Effective mass along ∇y from the ground state's density, in a base-centred orthorhombic lattice with space group Aea2

In the infinite continuum, H = −∇² + (∇²√ρ)/√ρ has ground state √ρ, where

ρ = 1 + 0.4 C₁ + 0.5 C₂ − 0.3 C₃
C₁ = cos x cos y cos z
C₂ = sin x sin 2y
C₃ = sin 2z

The coordinates are the phases of the reciprocal basis vectors, in which ∇² = ∂x² + 0.75∂y² + 1.25∂z². For small k along ∇y the lowest band is φ|k|². Bound φ = m/m*, which is also a mean-field condensate's superfluid fraction at this density.

Bounds are rounded outwards (lower ones down, upper ones up). Percentages come from the printed numbers.

For periodic u, the state √ρ exp(iκ(y + u)) has energy κ²J, where J = ⟨ρ|∇(y + u)|²⟩ is a mean over the cell. The best u is exact to order κ², so φ = min J/0.75. Subdividing the cell proves 0.15 ≤ ρ ≤ 1.85, so φ ≥ 0.15. By Cauchy–Schwarz, any conserved current also gives a lower bound. A uniform one gives φ ≥ 1/⟨1/ρ⟩ ≥ 0.83, and straight streamlines (Leggett) the mean of each line's harmonic mean, φ ≥ 0.90. At fixed y, ρ averages to 1, so no u(y) improves on φ ≤ 1.

Any u has a residual r = ∇·ρ∇(y + u), and correcting it would lower J by exactly ⟨r (−∇·ρ∇)⁻¹ r⟩. Replacing ρ there by its extremes puts the minimum between J − R/0.15 and J − R/1.85, where R = ⟨r (−∇²)⁻¹ r⟩. These 13 waves are needed, with −∇²f = tf:

wave | t | mean square
f₁ = cos x sin y cos z | 3 | 1/8
f₂ = sin x cos 2y | 4 | 1/4
f₃ = cos x sin y sin z | 3 | 1/8
f₄ = sin 2y | 3 | 1/2
f₅ = sin 2x cos y cos z | 6 | 1/8
f₆ = cos 2x sin 2y | 7 | 1/4
f₇ = sin 2y cos 2z | 8 | 1/4
f₈ = sin x cos 2y sin 2z | 9 | 1/8
f₉ = sin 2x cos 3y cos z | 12 | 1/8
f₁₀ = cos 2x sin 2y cos 2z | 12 | 1/8
f₁₁ = sin 4y | 12 | 1/2
f₁₂ = cos x sin y sin 3z | 13 | 1/8
f₁₃ = cos 2x sin 4y | 16 | 1/4

∇y·∇C₁ = −0.75 f₁, ∇y·∇C₂ = 1.5 f₂ and ∇y·∇C₃ = 0. So u = 0 has r = −0.3 f₁ + 0.75 f₂ and R = 0.3²×(1/8)/3 + 0.75²×(1/4)/4 ≈ 0.03891, giving 0.654 ≤ φ ≤ 0.972, which gains nothing from below. Next vary u in f₁ and f₂.

−∇·(C₁∇f₁) = (3/16) f₄ + (7/16) f₆ + (1/2) f₇ + (3/4) f₁₀
−∇·(C₂∇f₁) = (5/8) f₅ − (11/8) f₉
−∇·(C₃∇f₁) = (1/4) f₃ + (11/4) f₁₂
−∇·(C₁∇f₂) = (7/8) f₅ + (13/8) f₉
−∇·(C₂∇f₂) = (3/2) f₁₁ − 2 f₁₃
−∇·(C₃∇f₂) = 4 f₈

With coefficients c₁ and c₂, J = 0.75 + 0.075 c₁ − 0.375 c₂ + 0.375 c₁² + c₂². Near its minimum, u = −0.1 f₁ + 0.19 f₂ has J ≈ 0.7111 and
r = −0.01 f₂ − 0.0075 f₃ + 0.0075 f₄ − 0.03525 f₅ + 0.0175 f₆ + 0.02 f₇ + 0.228 f₈ − 0.19225 f₉ + 0.03 f₁₀ − 0.1425 f₁₁ − 0.0825 f₁₂ + 0.19 f₁₃.
Then R ≈ 0.00266 (its largest parts being 32% from f₁₁, 27% from f₈ and 21% from f₁₃), so 0.924 ≤ φ ≤ 0.947. The best u has the symmetry of ∇y·∇ρ, and all such waves up to a cutoff give:

symmetrized waves in u | J/0.75 ≤ | φ ≥ | φ ≤ | width/(1 − φ) | time
5 with t ≤ 4 | 0.949 | 0.925 | 0.947 | 39% | 1 ms
12 with t ≤ 8 | 0.949 | 0.925 | 0.947 | 39% | 1 ms
28 with t ≤ 13 | 0.9453 | 0.9378 | 0.9447 | 12% | 5 ms
67 with t ≤ 24 | 0.9441 | 0.9426 | 0.9440 | 2.5% | 2 ms
148 with t ≤ 42 | 0.94377 | 0.94359 | 0.94375 | 0.28% | 7 ms
335 with t ≤ 72 | 0.943726 | 0.943703 | 0.943725 | 0.039% | 17 ms
467 with t ≤ 92 | 0.9437219 | 0.9437144 | 0.9437213 | 0.012% | 25 ms

So 1.0596348 ≤ m*/m ≤ 1.0596427. Second order in ρ − 1 gives 1 − 0.03891/0.75, which is provably too high, by about 7.8% of 1 − φ. Along ∇x, φ lies in [0.9761, 0.9762], so that direction is lighter. Along ∇z, φ lies in [0.9415, 0.9416], so that direction is heavier.

Changing the modulation gives:

ρ | second order | certified φ
1 + 0.2 C₁ + 0.25 C₂ − 0.15 C₃ | 0.9870 | [0.9868, 0.9869]
1 + 0.5 C₂ − 0.3 C₃ | 0.9531 | [0.9496, 0.9498]
1 + 0.4 C₁ − 0.3 C₃ | 0.9950 | [0.9948, 0.9949]
1 + 0.4 C₁ + 0.5 C₂ | 0.9481 | [0.9453, 0.9454]